Charge transfer with three strictly correlated electrons on 11 sites of a honeycomb lattice

A finite lattice model has three electrons, at most one per site. Along two unit vectors at 60°, the sites are A (5,0), B (6,0), C (1,1), D (3,1), E (4,1), F (1,2), G (2,2), H (4,2), J (0,3), K (3,3), L (0,4):

         A B
  C   D E
   F G   H
  J     K
   L

The screened pair energy 100 exp(−r/5)/r is rounded to w = 82, 41, 34, 22, 18, 14, 13, 10, 9, 7, 7 at squared distances r² = 1, 3, 4, 7, 9, 12, 13, 19, 21, 27, 28. For 0 ≤ x ≤ 0.5 the mean occupations are ρ = A 0.4, B 0.3, C 0.3, D 0.5 − x, E 0.3, F 0.1 + x, G 0.5 − x, H 0.2, J 0.2, K 0.2, L x. A plan is a mixture of configurations (lists of occupied sites) with these means, and V(x) is the least mean repulsion of any plan.

The pair energies are
   B  C  D  E  F  G  H  J  K  L
A 82 13 41 82 14 22 41 10 22  9
B     9 22 41 10 14 34  7 18  7
C       34 18 82 41 13 41 14 22
D          82 41 82 41 22 34 18
E             22 41 82 14 41 13
F                82 18 82 22 41
G                   34 41 41 34
H                      13 82 14
J                         18 82
K                            22

Lower bounds. For a potential u on the sites, let c be the least of repulsion minus summed u over the 165 configurations. Averaging over a plan gives V(x) ≥ c + Σ u_i ρ_i(x), a line of slope u_F + u_L − u_D − u_G. Each u below is optimal at the stated x, and a configuration that attains c is in brackets.
1. At x = 0, u = (35, 13, 17, 63, 59, 27, 54, 38, 5, 26, 0) has c = 76 − 106 = −30 (ACG) and Σuρ = 115.7 − 90x, so V ≥ 85.7 − 90x.
2. At x = 0.5, u = (11, 3, 14, 9, 20, 34, 20, 12, 26, 0, 6) has c = 64 − 51 = 13 (ACJ) and Σuρ = 41 + 11x, so V ≥ 54 + 11x.
3. Lines 1 and 2 cross at x ≈ 0.31, where u = (11, 0, 11, 35, 34, 31, 46, 24, 9, 9, 1) has c = 73 − 66 = 7 (AFH) and Σuρ = 69.9 − 49x, so V ≥ 76.9 − 49x.
4. Lines 1 and 3 cross at x ≈ 0.21, where u = (23, 8, 12, 45, 47, 23, 47, 33, 4, 18, 0) has c = 76 − 82 = −6 (ACG) and Σuρ = 88.6 − 69x, so V ≥ 82.6 − 69x.
5. Lines 2 and 3 cross at x ≈ 0.38, where u = (17, 6, 16, 26, 26, 36, 37, 15, 14, 0, 6) has c = 44 − 39 = 5 (ACL) and Σuρ = 62.1 − 21x, so V ≥ 67.1 − 21x.
6. Lines 1 and 4 cross at x ≈ 0.15, where u = (33, 12, 16, 57, 57, 25, 49, 37, 4, 22, 0) has c = 76 − 98 = −22 (ACG) and Σuρ = 106.8 − 81x, so V ≥ 84.8 − 81x.
7. Lines 3 and 4 cross at x ≈ 0.29, where u = (18, 6, 12, 42, 42, 26, 47, 30, 4, 15, 0) has c = 76 − 77 = −1 (ACG) and Σuρ = 82.1 − 63x, so V ≥ 81.1 − 63x.
8. Lines 2 and 5 cross at x ≈ 0.41, where u = (15, 4, 15, 13, 24, 35, 24, 15, 26, 0, 6) has c = 64 − 56 = 8 (ACJ) and Σuρ = 49.1 + 4x, so V ≥ 57.1 + 4x.
9. Lines 4 and 6 cross at x ≈ 0.18, where u = (31, 10, 14, 53, 55, 23, 47, 35, 4, 20, 0) has c = 76 − 92 = −16 (ACG) and Σuρ = 100.2 − 77x, so V ≥ 84.2 − 77x.
10. Lines 2 and 8 cross at x ≈ 0.44, where u = (13, 3, 14, 11, 22, 34, 22, 14, 26, 0, 6) has c = 64 − 53 = 11 (ACJ) and Σuρ = 44.8 + 7x, so V ≥ 55.8 + 7x.

Upper bounds. At both ends, and wherever the highest line changes, a plan attains it:
x = 0: 0.2 ADJ + 0.2 AGK + 0.2 BEG + 0.2 CDH + 0.1 BDF + 0.1 CEG costs 0.2·73 + 0.2·85 + 0.2·96 + 0.2·88 + 0.1·73 + 0.1·100 = 85.7.
Lines 1 and 6, x = 0.9/9 = 0.1: 0.2 AFK + 0.2 BEG + 0.1 ACG + 0.1 ADL + 0.1 BDJ + 0.1 CDH + 0.1 CEG + 0.1 DHJ costs 0.2·58 + 0.2·96 + 0.1·76 + 0.1·68 + 0.1·51 + 0.1·88 + 0.1·100 + 0.1·76 = 76.7.
Lines 6 and 9, x = 0.6/4 = 0.15: 0.15 AFK + 0.15 CEG + 0.1 ACG + 0.1 AFH + 0.1 BDJ + 0.1 BDL + 0.1 BEG + 0.1 DHJ + 0.05 ADL + 0.05 CEK costs 0.15·58 + 0.15·100 + 0.1·76 + 0.1·73 + 0.1·51 + 0.1·47 + 0.1·96 + 0.1·76 + 0.05·68 + 0.05·73 = 72.65.
Lines 9 and 4, x = 1.6/8 = 0.2: 0.2 AFK + 0.1 ACG + 0.1 AFH + 0.1 BDJ + 0.1 BDL + 0.1 BEG + 0.1 CEG + 0.1 CEL + 0.1 DHJ costs 0.2·58 + 0.1·76 + 0.1·73 + 0.1·51 + 0.1·47 + 0.1·96 + 0.1·100 + 0.1·53 + 0.1·76 = 68.8.
Lines 4 and 7, x = 1.5/6 = 0.25: 0.2 AFK + 0.2 BDJ + 0.15 AFH + 0.15 CEL + 0.1 CEG + 0.05 ACG + 0.05 BDL + 0.05 BGH + 0.05 EGL costs 0.2·58 + 0.2·51 + 0.15·73 + 0.15·53 + 0.1·100 + 0.05·76 + 0.05·47 + 0.05·82 + 0.05·88 = 65.35.
Lines 7 and 3, x = 4.2/14 = 0.3: 0.2 AFH + 0.2 AFK + 0.2 BDJ + 0.2 CEL + 0.1 BCG + 0.1 EGL costs 0.2·73 + 0.2·58 + 0.2·51 + 0.2·53 + 0.1·64 + 0.1·88 = 62.2.
Lines 3 and 5, x = 9.8/28 = 0.35: 0.3 CEL + 0.2 AFK + 0.15 BFH + 0.1 AGJ + 0.1 BDJ + 0.05 AFH + 0.05 AGL + 0.05 BDF costs 0.3·53 + 0.2·58 + 0.15·62 + 0.1·73 + 0.1·51 + 0.05·73 + 0.05·65 + 0.05·73 = 59.75.
Lines 5 and 8, x = 10/25 = 0.4: 0.3 CEL + 0.2 AFK + 0.2 BFH + 0.1 AFL + 0.1 AGJ + 0.1 BDJ costs 0.3·53 + 0.2·58 + 0.2·62 + 0.1·64 + 0.1·73 + 0.1·51 = 58.7.
Lines 8 and 10, x = 1.3/3 = 13/30: 4/15 CEL + 0.2 AFK + 1/6 AFL + 1/6 BFH + 1/15 BDJ + 1/15 BGJ + 1/30 AHJ + 1/30 CEJ costs (4/15)·53 + 0.2·58 + (1/6)·64 + (1/6)·62 + (1/15)·51 + (1/15)·62 + (1/30)·64 + (1/30)·73 = 353/6.
Lines 10 and 2, x = 1.8/4 = 0.45: 0.25 CEL + 0.2 AFL + 0.2 BFH + 0.15 AFK + 0.05 AJK + 0.05 BDJ + 0.05 BGJ + 0.05 CEJ costs 0.25·53 + 0.2·64 + 0.2·62 + 0.15·58 + 0.05·50 + 0.05·51 + 0.05·62 + 0.05·73 = 58.95.
x = 0.5: 0.3 AFL + 0.2 BFH + 0.2 CEL + 0.1 AJK + 0.1 BFK + 0.1 CEJ costs 0.3·64 + 0.2·62 + 0.2·53 + 0.1·50 + 0.1·50 + 0.1·73 = 59.5.
Mixing neighbouring plans attains it in between, so V is exact throughout. Its greatest sag below its end-to-end chord is 7.78, and relative to that the largest gap was 52% with 2 lines, 18% with 3, 11% with 4, 5.5% with 5, 3.0% with 6 or 7, 1.7% with 8 and 0.37% with 9.

At a kink two potentials are optimal, so their difference stops a combination of counts n from fluctuating:
x | slope | in every optimal plan
0.1 | −90 → −81 | n(L) − n(AEF) − 3n(K) − 4n(G) − 5n(D) = −5, and also n(DFG) = 1
0.15 | −81 → −77 | n(JL) − n(D) = 0
0.2 | −77 → −69 | n(FGJL) − 3n(ADE) = −2
0.25 | −69 → −63 | 3n(F) − 2n(B) − 3n(DHK) − 5n(AE) = −5
0.3 | −63 → −49 | 11n(FJ) + 7n(L) + 5n(CG) − n(AD) − 2n(E) = 10, and also n(BHKL) = 1
0.35 | −49 → −21 | 15n(AB) + 14n(CFJL) + n(E) = 29, and also n(DEGHK) = 1
0.4 | −21 → 4 | 14n(J) + 2n(HKL) + n(CF) − 11n(DG) = 3, and also n(CFJ) = 1
13/30 | 4 → 7 | 2n(JKL) + n(BCFH) = 3
0.45 | 7 → 11 | n(ADEGH) = 1
For any bias b between −49 and −21, V(x) − bx is least at x = 0.35.